Quantum free energy of scalar vibrations on a three-dimensional net with coordination 5 and 6 at T = 1/2

The infinite net has sites A, B, C and D in each cell (r₁,r₂,r₃). The bonds are A–A(1,0,0), A–B, A–C, A–C(0,−1,−1), A–D(0,0,−1), B–B(1,0,0), B–C(0,−1,0), B–D, C–C(1,0,0), C–D, D–D(1,0,0) and their translates, where a bare letter means cell 0. Each site has one displacement u, with mass 1. Bonds have energy ½κ(u − u′)², with κ = 1 on every bond. With ħ and Boltzmann's constant 1, bound W, the excess of the quantum over the classical free energy per mode.

Bounds are rounded outwards (lower ones down, upper ones up), and the gaps between them come from the printed numbers. The factor by which the site weights grow is rounded up to a multiple of 1/2.

W is the mean of g = T ln(sinh y/y), y = √x, over the eigenvalues x = ω² of D, the matrix of force constants. As a sum of T ln(1 + x/ν²) over Matsubara frequencies ν, g(x) has derivatives of alternating sign. The absolute entries of D map the site weights (3, 2, 3, 2) to (34, 22, 34, 22), at most 23/2 times as much, so x ≤ 23/2.

Summing the squares in a row of Dᵏ gives the diagonal of D²ᵏ.
At A and C, D²: 6² + 6×1² = 42; D⁴: 42² + 4×12² + 2×11² + 10×2² + 8×1² = 2630; D⁶: 322² + 2×123² + 2×122² + 2×104² + 4×36² + 6×33² + 4×18² + 4×17² + 4×6² + 22×3² + 4×2² + 8×1² = 199878.
At B and D, D²: 5² + 5×1² = 30; D⁴: 30² + 2×11² + 3×10² + 8×2² + 6×1² = 1480; D⁶: 202² + 2×104² + 88² + 2×87² + 6×33² + 2×30² + 2×17² + 2×16² + 2×15² + 4×6² + 14×3² + 7×2² + 6×1² = 95496.

For k = 0, 1, …, the moments mₖ = ⟨xᵏ⟩ begin 1, 11/2, 36, 262, 2055, 17048, 147687, 1323800. The means of (23/2 − x)xᵏ begin 6, 109/4, 152, 958, 13169/2, 48365.

A Gauss, Radau or Lobatto rule replaces the spectrum by a few weighted nodes with the same moments up to order K, fixing none, one or both ends of x's range as nodes. The others are the roots of a polynomial that is orthogonal under the weight which vanishes at those ends. The rule integrates a Hermite interpolant of g, whose remainder has one sign, so rules with a node at 0 give lower bounds and the others upper bounds.
K = 1: Lobatto gives (12/23) g(0) + (11/23) g(23/2), so W ≥ 0.352.
   Gauss gives g(11/2), so W ≤ 0.396.
K = 2: Radau gives (23/144) g(0) + (121/144) g(72/11), so W ≥ 0.3864.
   Radau gives (144/167) g(109/24) + (23/167) g(23/2) ≈ 0.28763 + 0.10162, so W ≤ 0.3893.
K = 3: Lobatto gives 0.096932 g(0) + 0.82493 g(608/109) + 0.078133 g(23/2) ≈ 0 + 0.33009 + 0.05765, so W ≥ 0.38774.
   Gauss, from the roots of 23x² − 256x + 580, gives 0.51359 g(3.1664) + 0.4864 g(7.964) ≈ 0.12355 + 0.26458, so W ≤ 0.38813.
K = 4: Radau, from the roots of 10x² − 129x + 368, gives (37/736) g(0) + 0.6176336 g(4.258539) + 0.3320947 g(8.641461) ≈ 0 + 0.1944786 + 0.1935120, so W ≥ 0.387990.
   Radau, from the roots of 2711x² − 25696x + 48024, gives 0.3660318 g(2.560766) + 0.5953189 g(6.917655) + 0.03864934 g(23/2) ≈ 0.072354 + 0.287167 + 0.028518, so W ≤ 0.388039.
K = 5: Lobatto, from the roots of 24012x² − 270493x + 664640, gives 0.034897 g(0) + 0.49049 g(3.6212) + 0.449714 g(7.64369) + 0.024901 g(23/2) ≈ 0 + 0.133390 + 0.236248 + 0.018373, so W ≥ 0.388011.
   Gauss, from the roots of 1073x³ − 17984x² + 85592x − 104458, gives 0.217635 g(1.87925) + 0.584718 g(5.55396) + 0.197647 g(9.32727) ≈ 0.032171 + 0.233088 + 0.122760, so W ≤ 0.388019.

Gaps are relative to the last row's midpoint, W ≈ 0.388.
K | W ≥ | W ≤ | gap/W
6 | 0.3880157 | 0.3880170 | 0.00034%
7 | 0.38801623 | 0.38801643 | 5.2×10⁻⁵%
These rules and 16 exact moments took 0.08 s. The Wigner–Kirkwood series begins 11/24 − 1/10 + 131/2835 − 137/5040 ≈ 0.3774. Over a range of T, K = 7 gives:
T | W ≥ | W ≤
2 | 0.113064 | 0.113065
1 | 0.217928 | 0.217929
1/2 | 0.388016 | 0.388017
1/4 | 0.595401 | 0.595437
1/8 | 0.78040 | 0.78086

Doubling the mass of every C changes the moments to 1, 19/4, 223/8, 1481/8, 42651/32, …, and K = 7 then gives 0.33999041 ≤ W′ ≤ 0.33999055. The reduced isotopic partition-function ratio r per C has ln r = 4(W − W′)/T, so 0.3842054 ≤ ln r ≤ 0.3842082, where Bigeleisen and Mayer's first-order formula gives 0.500.